Weighted clusters for the transverse-field Ising ferromagnet on the doubled tungsten carbide net, J = (−1, −0.3), h = 5

Spins 1/2 with Pauli matrices X, Y, Z sit on the infinite doubled tungsten carbide net (two copies, or layers, joined site by site). Its 3D cell has four sites (A1 to A4), and A3(−1,0,0) is A3 shifted by (−1,0,0) cells. Each cell's 14 bonds form two symmetry classes:
class 1, J₁ = −1: A1–A3, A1–A3(−1,0,0), A1–A3(0,1,0), A1–A3(0,0,1), A1–A3(−1,0,1), A1–A3(0,1,1), A2–A4, A2–A4(−1,0,0), A2–A4(0,1,0), A2–A4(0,0,1), A2–A4(−1,0,1), A2–A4(0,1,1) (in a layer, making separate nets)
class 2, J₂ = −0.3: A1–A2, A3–A4 (rungs, making dimers)
H = Σ J ZᵢZⱼ − h Σ Xᵢ counts each bond once, with h = 5. Bound the ground-state energy per site, e.

Bounds are rounded outwards (lower ones down, upper ones up). Unless stated otherwise, gaps and percentages come from the printed numbers.

Let z₁, z₂ be the means of ⟨ZZ⟩ over each class and x that of ⟨X⟩ over the sites. Then e = −3z₁ − 0.15 z₂ − 5x. A site's X term anticommutes with its half of its bonds, of norm 3.15. Their squares add, so e ≥ −√(5² + 3.15²) ≥ −5.9096.

Any state bounds e from above. These repeat a unit along the given cell vectors, perhaps with commuting or disjoint gates on top, so that interval arithmetic can evaluate them on the infinite lattice.
optimized unit | repeated by | e ≤
four unentangled spins | (1,0,0) (0,1,0) (0,0,1) | −5.1341
four spins with 14 commuting gates exp(−iθSᶻSᶻ), one a bond, in local axes | (1,0,0) (0,1,0) (0,0,1) | −5.1925
two 12-site clusters | (1,2,−1) (1,0,1) (1,−1,−1) | −5.1617
two 12-site clusters joined by six 4-site gates | (1,2,−1) (1,0,1) (1,−1,−1) | −5.1818

For Anderson's cluster bound, spread one cell's total couplings, −12 for z₁, −0.6 for z₂ and −20 for x, over the matching terms in a cluster, to make an operator W. Averaged over its symmetry copies, ⟨W⟩ = 4e in the ground state, so e ≥ λ/4 for its lowest eigenvalue λ. The weights can be tuned, and other terms added with weights that cancel over equivalent places, since neither changes that average. These are six of 42 clusters tried with tuned weights, each the best trade-off of bound and simplicity in its size range, except III, picked as a weaker contrast:
I, a class-1 square with one of its 19 neighbours: A1, A3, A1(1,0,0), A3(0,0,1), A4
II, A1 with six of its seven neighbours: A1, A3(−1,0,0), A3(0,1,0), A3(−1,0,1), A3(0,1,1), A3(0,0,1), A2
III, a class-1 square with three of its 19 neighbours: A1, A3, A1(1,0,0), A3(0,0,1), A1(0,−1,0), A4, A4(0,0,1)
IV, A1 with its seven neighbours and one further site: A1, A3, A3(−1,0,0), A3(0,1,0), A3(0,0,1), A3(−1,0,1), A3(0,1,1), A2, A1(0,0,−1)
V, A1 with its seven neighbours and two further sites: A1, A2, A3, A3(−1,0,0), A3(0,1,0), A3(0,0,1), A3(−1,0,1), A3(0,1,1), A1(0,0,1), A1(0,0,−1)
VI, A1 with its seven neighbours and four further sites: A1, A3, A3(−1,0,0), A3(0,1,0), A3(0,0,1), A3(−1,0,1), A3(0,1,1), A2, A1(0,0,−1), A1(0,0,1), A1(1,1,0), A1(−1,−1,0)

The table has certified lower bounds on e, with the number of free weights in brackets. The gap is from a row's best bound to the best trial state's energy, relative to that energy's magnitude, 5.1925.
cluster | sites | bonds by class | equal weights | tuned weights | added pair terms | added three-site terms | gap | seconds
I | 5 | 4+1 | −5.6629 | −5.5141 (4) | −5.5141 (6) | −5.5141 (13) | 6.2% | <0.1
II | 7 | 5+1 | −5.7054 | −5.3543 (6) | −5.3543 (25) | −5.3543 (108) | 3.1% | 0.5
III | 7 | 6+2 | −5.7011 | −5.4297 (2) | −5.4286 (5) | −5.4285 (12) | 4.5% | 0.4
IV | 9 | 9+1 | −5.5789 | −5.3132 (6) | −5.3064 (19) | −5.3064 (78) | 2.2% | 1
V | 10 | 12+1 | −5.4833 | −5.3054 (4) | −5.2971 (9) | −5.2970 (28) | 2.0% | 1
VI | 12 | 16+1 | −5.4377 | −5.2921 (9) | −5.2765 (41) | not run | 1.6% | 5
On VI, tuned weights close 59% of the gap from −5.4377 and added pair terms 6.4%.

Number the sites of VI from 1 to 12. Each row's terms share its weight evenly.
for | terms | equal weight | mean in a ground state of that W | tuned weight
z₁ | 1–2, 1–5 | −1.5 | 0.367 | −3.2
z₁ | 1–3, 1–4, 1–6, 1–7 | −3 | 0.409 | −7
z₁ | 2–9, 5–10 | −1.5 | 0.333 | −0.3
z₁ | 3–9, 4–9, 6–10, 7–10 | −3 | 0.351 | −0.8
z₁ | 3–12, 4–11, 6–12, 7–11 | −3 | 0.315 | −0.7
z₂ | 1–8 | −0.6 | 0.231 | −0.6
x | 1 | −5/3 | 0.704 | −10.8
x | 2, 5 | −10/3 | 0.896 | −2.1
x | 3, 4, 6, 7 | −20/3 | 0.850 | −5.9
x | 8 | −5/3 | 0.970 | −0.3
x | 9, 10 | −10/3 | 0.858 | −0.6
x | 11, 12 | −10/3 | 0.910 | −0.3
Equal weights let x be 0.704 on site 1 but 0.970 on the equivalent site 8. Tuning gives these two terms the weights −11 and −0.30, and both means become 0.879 in a mixture of the tuned W's lowest states. With these rounded weights, interval Cholesky factorization proves W ≥ −21.1693, so e ≥ −5.2924. The table's −5.2921 comes from a separate certificate, with the weights tuned to seven decimals.

That optimum still tells apart operators that the lattice makes equivalent. Added terms equalize the sets (a) and (b) in turn, each the best of up to four tried, using four of the 32 further free weights.
set | added terms | mean just before its turn | weight
(a) | Z₁Z₁₁, Z₁Z₁₂ | 0.204 | −1
(a) | Z₂Z₄, Z₂Z₃, Z₅Z₇, Z₅Z₆ | 0.268 | 0.7
(a) | Z₃Z₄, Z₆Z₇ | 0.260 | 0.3
(b) | Z₁Z₁₀, Z₁Z₉ | 0.216 | −0.6
(b) | Z₂Z₅ | 0.281 | 0.2
(b) | Z₃Z₆, Z₄Z₇ | 0.273 | 0.4
The twelve earlier weights are now −3.7, −7.5, −0.1, −0.4, −0.3, −0.6, −13.2, −1.6, −3.6, −0.3, −0.6, −0.7. With this rounding, W ≥ −21.1202, so e ≥ −5.2801, a gain of 0.0123. With unrounded weights, the two steps bring 66% and 34% of the gain. The table's −5.2765 comes from a separate certificate, with all 41 free weights tuned to seven decimals.

The best lower bound is the table's entry for VI with added pair terms, whose certificate isn't printed. So −5.2765 ≤ e ≤ −5.1925, which is 0.0584 to 0.1424 below the unentangled state's −5.1341. Quantum Monte Carlo on 864 sites at temperature 1/10 gives an uncertified −5.2006 ± 0.0013, 90% of the way from the lower bound to the upper.
uncertified mean | optimum of cluster VI | best trial state | difference × coefficient in e
z₁ | 0.2830 | 0.3137 | −0.0921
z₂ | 0.2484 | 0.2810 | −0.0049
x | 0.8781 | 0.8419 | 0.1810
The last column adds up to 0.0840, which is cluster VI's gap.

Retuning cluster V, without added terms, at other values of h gives these bounds, beside its uncertified means:
h | e ≥ | z₁ | z₂ | x
2 | −3.4704 | 0.90 | 0.90 | 0.32
3 | −3.8822 | 0.75 | 0.74 | 0.51
4 | −4.4959 | 0.51 | 0.48 | 0.72
6 | −6.2161 | 0.19 | 0.13 | 0.94
7 | −7.1672 | 0.14 | 0.09 | 0.96
9 | −9.1155 | 0.09 | 0.05 | 0.98
Used as a trial state at another h, the original ground state has energy e + (−x)(h − 5), which can't be below that row's bound. Since e ≤ −5.1925, h = 9 gives x ≤ (−9.1155 + 5.1925)/(−4) ≤ 0.981 and h = 4 gives x ≥ (−4.4959 + 5.1925)/1 ≥ 0.696.